Delsarte–Yudin bounds for 78 particles on the sphere S² with the long-range repulsion −r^(3/2)

N = 78 classical particles lie on the unit sphere in ℝ³, and r is the chord between two. The energy E sums −r^(3/2) over all 3003 pairs, and E₀ is its minimum.

Bounds are rounded outwards (lower ones down, upper ones up). Gaps come from the printed bounds, and shares of the gap are rounded so that they add up.

With t = x·y = 1 − r²/2, a pair has f(t) = −(2 − 2t)^(3/4). The zonal polynomials of S² are P₁ = t, P₂ = (3t² − 1)/2, P₃ = (5t³ − 3t)/2, P₄ = (35t⁴ − 30t² + 3)/8, P₅ = (63t⁵ − 70t³ + 15t)/8, P₆ = (231t⁶ − 315t⁴ + 105t² − 5)/16, P₇ = (429t⁷ − 693t⁵ + 315t³ − 35t)/16, … By the addition theorem, each structure factor S_k = 1 + (1/39) Σ_pairs P_k(t) is a sum of squares. For h = Σ c_k P_k,
E = 3042 c₀ − 39 h(1) + Σ_pairs (f − h) + 39 Σ_(k≥1) c_k S_k,
so E₀ ≥ 3042 c₀ − 39 h(1) if h ≤ f and c₁, c₂, … ≥ 0.

Where should h touch f? The uniform moments are ⟨t^j⟩ = 0, 1/3, 0, 1/5, 0, 1/7, 0, 1/9, 0, … If S₁ to S_m vanished, a particle's 77 partners would have Σ t^j = 78⟨t^j⟩ − 1 = −1, 25, −1, 73/5, −1, 71/7, −1, 23/3, −1, … up to j = m. Rule m, the Gauss or Radau quadrature for these sums, puts w partners at each root t of a polynomial. As f's derivatives are nonnegative, its Hermite interpolant there is an h ≤ f. Each has c_k ≥ 0, and proves E₀ ≥ 39 Σ w f. The last column is the rule's own 1 + Σ w P_(m+1)(t), which no real configuration can make negative. The table skips some m, and its entries are calculated from the unrounded t and w.
m | polynomial | t (w) | f(t) | lower bound | S_(m+1)
1 | 77t + 1 | −0.013 (77) | −1.698 | −5100 | −37
2 | (t + 1)(19t − 6) | −1 (19.24), 6/19 (57.76) | −2.828, −1.265 | −4972.5 | −41
3 | 37t² + t − 12 | −0.583 (38.46), 0.556 (38.54) | −2.374, −0.9145 | −4935.3 | −28
4 | (t + 1)(30t² − 11t − 6) | −1 (8.54), −3/10 (39.41), 2/3 (29.05) | −2.828, −2.048, −0.7378 | −4925.12 | −30
6 | (t + 1)(385t³ − 145t² − 165t + 29) | −1 (4.8), −0.582 (25.24), 0.163 (29.82), 0.796 (17.14) | −2.828, −2.372, −1.472, −0.5103 | −4918.22 | −24
7 | 1085t⁴ + 70t³ − 900t² − 30t + 87 | −0.864 (13.33), −0.351 (25), 0.318 (25.03), 0.833 (13.63) | −2.682, −2.108, −1.263, −0.4400 | −4917.09 | −19
11 | 1617t⁶ + 231t⁵ − 2100t⁴ − 210t³ + 665t² + 35t − 30 | −0.934 (6.5), −0.670 (13.69), −0.259 (17.77), 0.206 (17.81), 0.620 (13.89), 0.895 (7.34) | −2.758, −2.471, −1.999, −1.415, −0.8141, −0.3097 | −4915.9603 | −13
14 | degree 8 | −1 (1.14), −0.895 (6.75), …, 0.391 (13.28), 0.696 (10.25), 0.907 (6.03) | −2.828, −2.716, …, −1.159, −0.6883, −0.2835 | −4915.8787 | −5.0
15 | degree 8 | −0.966 (3.36), −0.826 (7.5), …, 0.409 (12.61), 0.701 (9.93), 0.907 (5.97) | −2.793, −2.642, …, −1.133, −0.6794, −0.2823 | −4915.87638 | 3.6
At m = 16, the rule has a root outside (−1, 1). Rule 15 has S₁₇ = 17, S₁₈ = −2.9, S₁₉ = −6.1, S₂₀ = 2.0, S₂₁ = −1.4.

For an explicit h of degree 6, round the nodes to −1, −0.6, −0.6, 0.2, 0.2, 0.8, 0.8 (doubled where h is tangent). Calculated unrounded and shown to 5 decimals, f's divided differences are
order 0: −2.82843, −2.39256, −2.39256, −1.42262, −1.42262, −0.50297, −0.50297
order 1: 1.08967, 1.12151, 1.21242, 1.33371, 1.53275, 1.88615
order 2: 0.0796, 0.11363, 0.15161, 0.33173, 0.589
order 3: 0.02836, 0.04748, 0.12866, 0.42878
order 4: 0.01593, 0.05799, 0.21437
order 5: 0.02337, 0.1117
order 6: 0.04908
h = −2.82843 + 1.08967(t + 1) + 0.0796(t + 1)(t + 0.6) + 0.02836(t + 1)(t + 0.6)² + 0.01593(t + 1)(t + 0.6)²(t − 0.2) + 0.02337(t + 1)(t + 0.6)²(t − 0.2)² + 0.04908(t + 1)(t + 0.6)²(t − 0.2)²(t − 0.8)
= −1.68216 + 1.26404t + 0.15863t² + 0.04014t³ + 0.02265t⁴ + 0.07244t⁵ + 0.04908t⁶
= −1.61774 + 1.31917 P₁ + 0.14207 P₂ + 0.04825 P₃ + 0.02047 P₄ + 0.0092 P₅ + 0.0034 P₆.
Here f − h = (t + 1)(t + 0.6)²(t − 0.2)²(t − 0.8)² f⁽⁷⁾(ξ)/5040 ≥ 0, h(1) = −0.07518 and E₀ ≥ −4918.3.

Rule 15 violates S₁₈ ≥ 0. Linear programs go further, with h ≤ f proved in interval arithmetic.
degree | k > 15 held at S_k ≈ 0 | nearest shells t (w) with w ≥ 0.01, uncertified | lower bound | next S_k ≤ −0.002 (k ≤ 40) | seconds
18 | 18 | 0.41 (12.57), 0.702 (9.91), 0.907 (5.96) | −4915.87632 | S₁₉ = −8.8 | 0.09
19 | 18, 19 | 0.415 (12.27), 0.703 (9.84), 0.908 (5.95) | −4915.87602 | S₂₀ = −7.2 | 0.08
20 | 18, 19, 20 | 0.424 (11.71), 0.704 (9.74), 0.908 (5.94) | −4915.87571 | S₂₁ = −9.5 | 0.09
21 | 18, 19, 20, 21 | 0.446 (9.76), 0.706 (9.53), 0.908 (5.92) | −4915.87528 | S₂₂ = −8.5 | 0.09
40 | 18, 19, 20, 21, 22, 23, 24, 25, 26, 27, 30, 31, 35, 36, 37, 38, 39 | 0.652 (5.43), 0.735 (5.3), 0.908 (5.81) | −4915.87366 | – | 0.2

The best of 604 numerical descents has, numerically, the point group D3, 13 kinds of site and the Delaunay coordinations 5 (×12), 6 (×66), with t from −1 to 0.920. Its verified energy gives −4915.87366 ≤ E₀ ≤ −4915.86681. Random positions average −4853.58, so the correlation energy (the amount that the upper bound saves) is 62.29. Relative to the correlation energy, the gap is 296% at degree 1, 91% at 2, 31% at 3, 15% at 4, 3.8% at 6, 2.0% at 7, 0.15% at 11, 0.019% at 14, 0.015% at 15, 0.015% at 18, 0.015% at 19, 0.014% at 20, 0.014% at 21 and 0.011% at 40.

Of the remaining gap of 0.00685, Σ (f − h) supplies 32.6% (all shares are uncertified, and from unrounded values). Here the trial's pairs are assigned to the relaxed optimum's nearest shell in t, for the first 7 of 17:
r | partners, relaxed | partners, trial | share of gap
0.428 | 5.81 | 5.85 | 29.9%
0.728 | 5.30 | 5.62 | 2.1%
0.835 | 5.43 | 5.31 | 0.3%
1.078 | 9.22 | 9.62 | 0.2%
1.199 | 4.71 | 4.31 | under 0.1%
1.328 | 1.46 | 2.08 | under 0.1%
1.391 | 9.66 | 8.08 | under 0.1%
The S_k supply 67.4%, with 22.7% from those that the next table leaves out. Forbidding P_k at degree 40 adds the last column to the relative gap. A 0 means zero within the solvers' tolerance.
k | c_k | relaxed S_k | trial S_k | share of gap | loss
1 | 1.32 | 0 | 0 | 0% | 4000%
2 | 0.146 | 0 | 4.9×10⁻⁹ | under 0.1% | 236%
10 | 0.00127 | 0 | 0.0099 | 7.2% | 0.43%
12 | 0.000394 | 0 | 0.067 | 15.1% | 0.11%
13 | 0.000189 | 0 | 0.035 | 3.8% | 0.052%
14 | 7.46×10⁻⁵ | 0 | 0.14 | 5.7% | 0.015%
15 | 1.92×10⁻⁵ | 0 | 0.49 | 5.4% | 0.0021%
16 | 0 | 9.4 | 10 | 0% | 0
17 | 0 | 4.5 | 0.51 | 0% | 0
18 | 7.70×10⁻⁶ | 0 | 1.7 | 7.5% | 0.0016%

No slack term can exceed the gap, so a ground state has every r ≥ 0.18 (by interval bounds on the last f − h; the trial's least is 0.400) and S₁ ≤ 0.00685/(39c₁) ≤ 0.00014, or |Σx| ≤ 0.11.